Lattice gas on a chain with the infinite-range repulsion 243(1/3)ʳ, altered at short range

Each site of an infinite chain holds at most one classical particle, and every pair at distance r costs V(r) = 243(1/3)ʳ, except that V(2) = 81. Bound the least energy per site, E₀, over all configurations of density θ = 3/10, 4/9, 5/9 or 7/11.

Bounds, including those on the terms of a sum, are rounded outwards (lower ones down, upper ones up). Gaps come from the printed bounds.

Number the particles along the chain. The distance from one to its k-th successor is an integer with mean k/θ. If a potential U is convex, Jensen's inequality says that it costs least when that distance takes only the two nearest integers. Summing over k gives Hubbard's lower bound.

Here V = 81, 81, 9, 3, 1, 1/3, … is not convex, as its second difference is −72 at r = 2. The greatest convex U below V differs from it in U(2) = 45.

Another bound treats distances below R exactly, by a linear program over the frequencies of R-site windows. The positive tail can be dropped, or kept as a convex potential by extending it linearly inwards. For R = 3 the extension is 21 and 15 at r = 1 and 2, which leaves 60 and 66 for the windows. Hubbard's bound on the convex part is then added to theirs.

At θ = 3/10, k = 1 to 3 cost at least (2U(3) + U(4))/3 = 7, (U(6) + 2U(7))/3 ≥ 0.18518 and U(10) ≥ 0.00411 per particle. Each further 3 in k adds 10 to the distances, and all those terms add at least 0.00012. The sum, times θ, gives E₀ ≥ 2.1568. Particles at ⌊k/θ⌋ repeat 1001001000 and have just these distances, at all of which U = V, so they are a ground state, and the same series, rounded up, gives E₀ ≤ 2.1569.

At θ = 4/9, k = 1 to 4 cost at least (3U(2) + U(3))/4 = 36, (U(4) + U(5))/2 = 2, (U(6) + 3U(7))/4 ≥ 0.16666 and U(9) ≥ 0.01234 per particle. Each further 4 in k adds 9 to the distances, and all those terms add at least 0.00125. The sum, times θ, gives E₀ ≥ 16.969. The most even pattern, 101010100 repeated, has E ≤ 28.970. Repeating 110011001001100100 does better, with E ≤ 17.146. So Hubbard's bound leaves a gap of 1.0% of that energy. The table gives the lower bounds from windows, with their gaps.

R | tail dropped | tail kept
3 | 13.500 (21%) | 16.969 (1.0%)
6 | 17.055 (0.53%) | 17.141 (0.029%)
8 | 17.135 (0.064%) | 17.141 (0.029%)
10 | 17.144 (0.012%) | 17.145 (0.0058%)

So 17.145 ≤ E₀ ≤ 17.146, which meet to within rounding.

At θ = 5/9, k = 1 to 5 cost at least (U(1) + 4U(2))/5 = 52.2, (2U(3) + 3U(4))/5 = 5.4, (3U(5) + 2U(6))/5 ≥ 0.733333, (4U(7) + U(8))/5 ≥ 0.096296 and U(9) ≥ 0.012345 per particle. Each further 5 in k adds 9 to the distances, and all those terms add at least 0.002237. The sum, times θ, gives E₀ ≥ 32.469. The most even pattern, 110101010 repeated, has E ≤ 48.470. Repeating 110110011011001100 does better, with E ≤ 36.646. So Hubbard's bound leaves a gap of 11%.

R | tail dropped | tail kept
3 | 31.500 (14%) | 36.469 (0.48%)
6 | 36.500 (0.40%) | 36.641 (0.014%)
8 | 36.629 (0.046%) | 36.641 (0.014%)
10 | 36.643 (0.0082%) | 36.645 (0.0027%)

So 36.645 ≤ E₀ ≤ 36.646, which meet to within rounding.

At θ = 7/11, k = 1 to 7 cost at least (3U(1) + 4U(2))/7 ≥ 60.42857, (6U(3) + U(4))/7 ≥ 8.14285, (2U(4) + 5U(5))/7 ≥ 1.57142, (5U(6) + 2U(7))/7 ≥ 0.26984, (U(7) + 6U(8))/7 ≥ 0.04761, (4U(9) + 3U(10))/7 ≥ 0.00881 and U(11) ≥ 0.00137 per particle. Each further 7 in k adds 11 to the distances, and all those terms add at least 0.00033. The sum, times θ, gives E₀ ≥ 44.845. The most even pattern, 11011011010 repeated, has E ≤ 57.936. Domains that repeat 1101101101101100 on 8/11 and 110 on 3/11 of the chain do better, with E ≤ 54.792. So Hubbard's bound leaves a gap of 18%.

R | tail dropped | tail kept
3 | 47.863 (13%) | 54.663 (0.24%)
6 | 54.545 (0.45%) | 54.784 (0.015%)
8 | 54.772 (0.037%) | 54.791 (0.0018%)
10 | 54.789 (0.0055%) | 54.791 (0.0018%)

So 54.791 ≤ E₀ ≤ 54.792, which meet to within rounding.

The linear programs took 0.5 s.